Quantum free energy of a quartic–sextic well at T = 1/2

With ħ and Boltzmann's constant 1, H = p²/2 + V on the whole line, and V = x⁶ + (1/2)x⁴. Bound F = −T ln Z, where Z = tr e^(−H/T).

Bounds are rounded outwards (lower ones down, upper ones up), and the gaps between them come from the printed numbers, unless stated otherwise.

Take a Gaussian state centred at 0 with variances 2/9 in x and 7/6 in p. By Wick, ⟨x⁶⟩ = 40/243 and ⟨x⁴⟩ = 4/27, so ⟨H⟩ = 7/12 + 40/243 + 2/27 = 799/972. The variances' product is (n + ½)² = 7/27, and that Bose occupation n gives the entropy S = (n + 1)ln(n + 1) − n ln n ≈ 0.0523. Any state has ⟨H⟩ − TS ≥ F (Gibbs–Bogoliubov), so F ≤ 0.7959.

Oscillator states |n⟩ of frequency 7/3 have ⟨H⟩ ≈ 0.196793n³ + 0.432945n² + 1.69801n + 0.799806, whose lowest values are 0.800, 3.128, 7.502, 15.104, 27.114. By Peierls's inequality their Boltzmann factors sum to at most Z, so all those with n ≤ 39 together give F ≤ 0.7951.

From below, V = (22/25)x² − 26/125 + P with P = (x² + 13/10)(x² − 2/5)² ≥ 0. Dropping P lowers every level, and leaves a harmonic well with floor −26/125 and ω² = 44/25. The floor plus T ln(2 sinh(ω/2T)), about −0.2080 + 0.6268, gives F ≥ 0.4188.

Golden–Thompson, tr e^(A+B) ≤ tr e^A e^B, puts F above its classical value: Z ≤ √(T/2π) ∫e^(−V/T). The first factor is 0.2821, and interval arithmetic puts the integral at most 1.4834, so F ≥ 0.4355. Keeping ω²x²/2 with the kinetic energy, for ω = 5/3, Mehler's kernel gives Z ≤ √(ω/(2π sinh(ω/T))) ∫exp((κx² − V)/T) with κ = ω²/2 − Tω tanh(ω/2T) ≈ 0.6130. The first factor is 0.13766, and with κ unrounded the integral is at most 2.0008, so F ≥ 0.6447.

Jensen's inequality for paths about their centroid (Feynman–Hibbs) smears V with variance 1/(12T) = 1/6 into x⁶ + 3x⁴ + (7/4)x² + 1/9. The same formula then bounds Z from below, with an integral of at least 0.63128, so F ≤ 0.8628. Binding paths to their centroid with frequency ω = 5/2 (Feynman–Kleinert) cuts the variance to v = (T/ω²)(u coth u − 1) ≈ 0.12271, where u = ω/2T, and adds T ln(sinh u/u) − ω²v/2 ≈ 0.0584. The potential is then about x⁶ + 2.341x⁴ + 1.046x² + 0.1087. Unrounded, it gives an integral of at least 0.7399, so F ≤ 0.7834.

Another split, picked for its gap in a larger basis, is V = (95/16)x² − 75/16 + P with P = (x² + 3)(x² − 5/4)². Now keep P, and let Π project on the harmonic well's lowest states. The levels of ΠHΠ bound F from above. Replacing P by the smaller PΠ(ΠPΠ)⁻¹ΠP (Bazley–Fox) bounds it from below, and changes only finitely many harmonic levels, so the rest sum exactly. Gaps are relative to the estimated mean energy above V's minimum, Δ ≈ 0.792.
states | F ≥ | F ≤ | gap/Δ | time
2 | 0.672 | 0.932 | 33% | <0.01 s
4 | 0.746 | 0.761 | 1.9% | <0.01 s
6 | 0.7516 | 0.7570 | 0.68% | <0.01 s
8 | 0.7519 | 0.7530 | 0.14% | <0.01 s
12 | 0.752285 | 0.752368 | 0.010% | <0.01 s
16 | 0.7522997 | 0.7523032 | 0.00044% | <0.01 s
24 | 0.7523003 | 0.7523005 | 2.5×10⁻⁵% | <0.01 s
With 8 states the first levels lie in [0.7597, 0.7608], [2.835, 2.841], [5.82, 5.86], [9.47, 9.57], [13.64, 13.97]. With the first split, 12 states would leave an unrounded gap of 1.0% of Δ.

These are the bounds on F over a range of temperatures, with each simple method's parameters chosen anew.
T | harmonic: F ≥ | classical: F ≥ | Mehler: F ≥ | 24 states | Gaussian: F ≤ | Peierls: F ≤ | Hibbs: F ≤ | Kleinert: F ≤
2 | −0.733 | −0.179 | −0.060 | [0.020, 0.021] | 0.191 | 0.138 | 0.034 | 0.029
1 | 0.185 | 0.389 | 0.546 | [0.636, 0.637] | 0.711 | 0.699 | 0.671 | 0.655
1/2 | 0.418 | 0.435 | 0.644 | [0.752, 0.753] | 0.796 | 0.796 | 0.863 | 0.784
1/4 | 0.454 | 0.339 | 0.622 | [0.760, 0.761] | 0.802 | 0.800 | 1.386 | 0.798
1/8 | 0.455 | 0.230 | 0.582 | [0.760, 0.761] | 0.802 | 0.800 | 5.608 | 0.800